Staging in an intercalation compound, with V₂, V₃, V₄, V₅ and μ

Each gallery of an infinite layered host is empty or full, n = 0 or 1, and full galleries must be at least 2 apart. The energy is the sum over i of w = V₂nᵢ₋₂nᵢ + V₃nᵢ₋₃nᵢ + V₄nᵢ₋₄nᵢ + V₅nᵢ₋₅nᵢ − μnᵢ. Bound the least energy per gallery, E₀, over all sequences, for (V₂, V₃, V₄, V₅, μ) = (2, 3, 2, 1, 7), (4, 3, 3, 1, 6), (6, 3, 4, 7, 6) and (−2, 1, −2, 2, 6).

A sequence is a walk v → v′ on 13 states, the last five symbols, and w(x) is the cost of appending x, with × if that is forbidden. For any function u, u(v′) − u(v) telescopes, so E₀ ≥ min [w + u(v′) − u(v)] over all steps. Any cycle's mean cost is an upper bound, and the best u reaches the minimum mean cycle.

For (2, 3, 2, 1, 7), no step is cheaper than appending 1 to 00000, so E₀ ≥ −7.

v | w(0) | w(1)
00000 | 0 | −7
00001 | 0 | ×
00010 | 0 | −5
00100 | 0 | −4
00101 | 0 | ×
01000 | 0 | −5
01001 | 0 | ×
01010 | 0 | −3
10000 | 0 | −6
10001 | 0 | ×
10010 | 0 | −4
10100 | 0 | −3
10101 | 0 | ×

Write the state as abdeg. A linear program finds the best polynomial u of each degree.
Karp's algorithm finds the cycle (000101), which gives E₀ ≤ −5/3. Gaps are relative to the full range of the energy per gallery, from the minimum to the maximum mean cycle, 5/3.
Degree 1, 5 coefficients: u = (b + 2d + 8e + 14g)/3 gives E₀ ≥ −7/3, a gap of 40%.
Degree 2, 11 coefficients: u = (a + 6b + 10d + 11e + 16g − ag − be − 5bg − 5dg)/3 gives E₀ ≥ −5/3. Then no excess Δ = w + u(v′) − u(v) + 5/3 is negative:

v | u | Δ(0) | Δ(1)
00000 | 0 | 5/3 | 0
00001 | 16/3 | 0 | ×
00010 | 11/3 | 4/3 | 0
00100 | 10/3 | 1/3 | 0
00101 | 7 | 0 | ×
01000 | 2 | 0 | 0
01001 | 17/3 | 0 | ×
01010 | 16/3 | 0 | 1/3
10000 | 1/3 | 4/3 | 2/3
10001 | 16/3 | 0 | ×
10010 | 4 | 1 | 2/3
10100 | 11/3 | 0 | 2/3
10101 | 7 | 0 | ×

Δ vanishes along 00101 → 01010 → 10100 → 01000 → 10001 → 00010 → 00101, which repeats (000101), with spacings 4 and 2, so E₀ = (V₂ + V₄ − 2μ)/6 = −5/3. No other cycle ties. A cheapest fault, …(000101) 01000101 (000101)…, pays 1/3 on 01010 → 10101. Now vary μ alone. As E₀ is concave, certificates at the crossings and limits (not shown) prove the whole table.

a ground state | E₀ | range
(0) | 0 | μ ≤ 0
(000001) | −μ/6 | 0 ≤ μ ≤ 3
(00000101) | (1 − μ)/4 | 3 ≤ μ ≤ 5
(000101) | (2 − μ)/3 | 5 ≤ μ ≤ 8
(01) | (4 − μ)/2 | μ ≥ 8

For (4, 3, 3, 1, 6), no step is cheaper than appending 1 to 00000, so E₀ ≥ −6.

v | w(0) | w(1)
00000 | 0 | −6
00001 | 0 | ×
00010 | 0 | −2
00100 | 0 | −3
00101 | 0 | ×
01000 | 0 | −3
01001 | 0 | ×
01010 | 0 | 1
10000 | 0 | −5
10001 | 0 | ×
10010 | 0 | −1
10100 | 0 | −2
10101 | 0 | ×

Karp's algorithm finds the cycle (001), which gives E₀ ≤ −1. Gaps are relative to the full range, 3/2.
Degree 1, 5 coefficients: u = 2e + 4g gives E₀ ≥ −2, a gap of 67%.
Degree 2, 11 coefficients: u = a + 2b + 3d + 4e + 5g − ad − ae − 2ag − 2be − 2bg − 3dg gives E₀ ≥ −1. Then no excess Δ = w + u(v′) − u(v) + 1 is negative:

v | u | Δ(0) | Δ(1)
00000 | 0 | 1 | 0
00001 | 5 | 0 | ×
00010 | 4 | 0 | 0
00100 | 3 | 0 | 0
00101 | 5 | 0 | ×
01000 | 2 | 0 | 0
01001 | 5 | 0 | ×
01010 | 4 | 0 | 1
10000 | 1 | 0 | 0
10001 | 4 | 1 | ×
10010 | 4 | 0 | 1
10100 | 3 | 0 | 1
10101 | 3 | 2 | ×

Δ vanishes along 01001 → 10010 → 00100 → 01001, which repeats (001), which is stage 3, so E₀ = (V₃ − μ)/3 = −1. Other cycles, such as (00001), (000001) and (0000101), have no excess either. In all, 14 steps on 11 states lie on such cycles. The largest eigenvalue of their adjacency matrix is the root 1.3247 of x³ − x − 1, whose logarithm, 0.281, is the residual entropy per gallery. Now vary μ alone.

a ground state | E₀ | range
(0) | 0 | μ ≤ 0
(000001) | −μ/6 | 0 ≤ μ ≤ 6
(001) | (3 − μ)/3 | 6 ≤ μ ≤ 12
(00101) | (9 − 2μ)/5 | 12 ≤ μ ≤ 17
(01) | (7 − μ)/2 | μ ≥ 17

For (6, 3, 4, 7, 6), no step is cheaper than appending 1 to 00000, so E₀ ≥ −6.

v | w(0) | w(1)
00000 | 0 | −6
00001 | 0 | ×
00010 | 0 | 0
00100 | 0 | −3
00101 | 0 | ×
01000 | 0 | −2
01001 | 0 | ×
01010 | 0 | 4
10000 | 0 | 1
10001 | 0 | ×
10010 | 0 | 7
10100 | 0 | 4
10101 | 0 | ×

Karp's algorithm finds the cycle (001), which gives E₀ ≤ −1. Gaps are relative to the full range, 16/5.
Degree 1, 5 coefficients: u = 2e + 4g gives E₀ ≥ −2, a gap of 31%.
Degree 2, 11 coefficients: u = a + 2b + 3d + 4e + 5g − 3ad − ae − 3ag − 4be − 2bg − 5dg gives E₀ ≥ −1. Then no excess Δ = w + u(v′) − u(v) + 1 is negative:

v | u | Δ(0) | Δ(1)
00000 | 0 | 1 | 0
00001 | 5 | 0 | ×
00010 | 4 | 0 | 0
00100 | 3 | 0 | 0
00101 | 3 | 0 | ×
01000 | 2 | 0 | 0
01001 | 5 | 0 | ×
01010 | 2 | 0 | 1
10000 | 1 | 0 | 6
10001 | 3 | 2 | ×
10010 | 4 | 0 | 7
10100 | 1 | 2 | 9
10101 | −2 | 5 | ×

Δ vanishes along 01001 → 10010 → 00100 → 01001, which repeats (001), which is stage 3, so E₀ = (V₃ − μ)/3 = −1. Other cycles, such as (000001), have no excess either. In all, 9 steps on 8 states lie on such cycles. The largest eigenvalue of their adjacency matrix is the root 1.1740 of x⁶ − x³ − 1, whose logarithm, 0.160, is the residual entropy per gallery. Now vary μ alone.

a ground state | E₀ | range
(0) | 0 | μ ≤ 0
(000001) | −μ/6 | 0 ≤ μ ≤ 6
(001) | (3 − μ)/3 | 6 ≤ μ ≤ 24
(01) | (10 − μ)/2 | μ ≥ 24

For (−2, 1, −2, 2, 6), no step is cheaper than appending 1 to 01010, so E₀ ≥ −2 − 2 − 6 = −10.

v | w(0) | w(1)
00000 | 0 | −6
00001 | 0 | ×
00010 | 0 | −8
00100 | 0 | −5
00101 | 0 | ×
01000 | 0 | −8
01001 | 0 | ×
01010 | 0 | −10
10000 | 0 | −4
10001 | 0 | ×
10010 | 0 | −6
10100 | 0 | −3
10101 | 0 | ×

Degree 1, 5 coefficients: u = 5g gives E₀ ≥ −5. Then no excess Δ = w + u(v′) − u(v) + 5 is negative:

v | u | Δ(0) | Δ(1)
00000 | 0 | 5 | 4
00001 | 5 | 0 | ×
00010 | 0 | 5 | 2
00100 | 0 | 5 | 5
00101 | 5 | 0 | ×
01000 | 0 | 5 | 2
01001 | 5 | 0 | ×
01010 | 0 | 5 | 0
10000 | 0 | 5 | 6
10001 | 5 | 0 | ×
10010 | 0 | 5 | 4
10100 | 0 | 5 | 7
10101 | 5 | 0 | ×

Δ vanishes along 10101 → 01010 → 10101, which repeats (01), which is stage 2, so E₀ = (V₂ + V₄ − μ)/2 = −5. No other cycle ties. A cheapest fault, …(01) 00010101 (01)…, pays 5 on 01010 → 10100, 5 on 10100 → 01000, 2 on 01000 → 10001 and 2 on 00010 → 00101, or 14 in all. Now vary μ alone.

a ground state | E₀ | range
(0) | 0 | μ ≤ −4
(01) | (−4 − μ)/2 | μ ≥ −4